Bounds on ground-state correlations in the extended Hubbard model on the tetragonal lattice at n = 2/3

Spin-½ electrons move on an infinite three-dimensional lattice. The bond vectors, in the lattice basis, are of two types:
  α (in the layers): (1,0,0), (0,1,0), with t = 1, V = −0.5
  β (between layers): (0,0,1), with t = 0.8, V = −0.4
Each site has six bonds.

  H = Σ_bonds [−t T_ij + V n_i n_j] + Σ_sites U d_i,

with T_ij = Σ_σ (c†_iσ c_jσ + h.c.), n_i = n_i↑ + n_i↓ and d_i = n_i↑ n_i↓. Here U = 2. There are n = 2/3 electrons per site, and e is the ground-state energy per site. What can be proved about ⟨d(000)⟩ and ⟨n(000) n(001)⟩ and about other local means, in any ground state averaged over the translations and point symmetries of H? Sites are named by position, so 100 is the site at (1,0,0).

Bounds and proved ranges are rounded outwards (lower ends down, upper ends up). Percentages and ratios come from the printed numbers.

Averaging also over spin rotations changes none of the means bounded here. The state's expectation values (moments) have the given density, and obey four more kinds of constraint. Minimizing and maximizing a mean over all symmetric moments that do so is a semidefinite program, whose dual certifies the range.

Positivity: ⟨O†O⟩ ≥ 0 for every O on one bond, and for all linear combinations of the following. Operators are taken from windows: those of radius 0 and 1, counted in bonds, around the sites 000 001 010 011 100 101 110 111 hold 8 and 32 sites. The largest supplies c_i; b_i. That of radius 0 supplies S_i; {n_i, n_i²}; c_i c_i; c†_i c_j; c_i c_j; ñ_i c_j; S_i c_j; c†_i c_j c_j; S_i S_j. Here a pair i, j is a bond; ñ_i = n_i − 1; b_iσ = (2n_i,−σ − 1)c_iσ; S is the spin. Adjoints and all spin components are included. Positivity is also imposed for all O on the sites 000 001 010 011. These involve 737 moments and give e ≥ −2.348.

Energy: a ground state lies below every trial state. Uncorrelated sites, filled at random so as to minimize just the on-site terms, have energy −28/45. A Hartree–Fock state with no appreciable local spins and about equal densities on all sites gives e ≤ −2.032. Separate rods holding 2/3 of the bonds, in matrix-product states of bond dimension 50, give e ≤ −1.718. So the moments' energy is held below −2.032.

Stationarity: ⟨[H, O]⟩ = 0 for every number-conserving O. A search among O of low degree gave no independent equations with no new moments.

Stability: the state is a ground state of H − μN for some chemical potential μ, so ⟨O†[H − μN, O]⟩ ≥ 0. This is imposed for linear combinations of one-site operators from the window of radius 0. Since μ is unknown, they have to conserve N. For Hermitian O it is the sum rule ⟨[O, [H, O]]⟩ ≥ 0, and with X_ij = Σ_σ (c†_iσ c_jσ + h.c.) n_i,−σ:
  O = d(000) gives 1.6⟨X(000,001)⟩ + 4⟨X(000,010)⟩ ≥ 0;
  O = n(000) gives 1.6⟨T(000,001)⟩ + 4⟨T(000,010)⟩ ≥ 0.

The table has the proved ranges as constraints are added, and then as some are weakened again.
constraints | ⟨d(000)⟩ | ⟨n(000) n(001)⟩ | seconds
single bonds and energy | 0.000 to 0.295 | 0.000 to 1.227 | 0.1
positivity and energy | 0.005 to 0.235 | 0.120 to 0.953 | 11
+ stationarity | 0.005 to 0.235 | 0.120 to 0.953 | 11
+ stability | 0.005 to 0.235 | 0.120 to 0.953 | 12
no energy ceiling | 0.000 to 0.334 | 0.000 to 1.334 | 9
no energy ceiling and no stability | 0.000 to 0.334 | 0.000 to 1.334 | 7
For ⟨d(000)⟩, stationarity leaves the range as it is. With no ceiling it is 1.5 times as wide. For ⟨n(000) n(001)⟩, stationarity leaves the range as it is. With no ceiling it is 1.6 times as wide.

With all constraints, and P_ij = c†_i↑ c†_i↓ c_j↓ c_j↑ + h.c., the proved ranges are these, beside uncertified values.
mean | bonds apart | proved range | best trial state
⟨d(000)⟩ | 0 | 0.005 to 0.235 | 0.111
⟨T(000,001)⟩ | 1 | −0.132 to 1.045 | 0.495
⟨T(000,010)⟩ | 1 | 0.314 to 0.844 | 0.651
⟨T(000,011)⟩ | 2 | −0.149 to 0.362 | 0.105
⟨T(000,110)⟩ | 2 | −0.340 to 0.591 | 0.185
⟨S(000)·S(010)⟩ | 1 | −0.247 to 0.085 | −0.040
⟨S(000)·S(001)⟩ | 1 | −0.334 to 0.115 | −0.023
⟨S(000)·S(110)⟩ | 2 | −0.407 to 0.250 | −0.003
⟨S(000)·S(011)⟩ | 2 | −0.351 to 0.135 | −0.001
⟨n(000) n(001)⟩ | 1 | 0.120 to 0.953 | 0.414
⟨n(000) n(010)⟩ | 1 | 0.233 to 0.919 | 0.391
⟨n(000) n(011)⟩ | 2 | 0.098 to 0.949 | 0.443
⟨n(000) n(110)⟩ | 2 | 0.003 to 0.983 | 0.440
⟨P(000,001)⟩ | 1 | −0.199 to 0.262 | 0.031
⟨P(000,010)⟩ | 1 | −0.110 to 0.218 | 0.053

The sign of the spin correlation is left open for ⟨S(000)·S(010)⟩, ⟨S(000)·S(001)⟩, ⟨S(000)·S(110)⟩ and ⟨S(000)·S(011)⟩. The energy itself is known to 22% of the 1.410 gained over the uncorrelated sites: −2.348 ≤ e ≤ −2.032.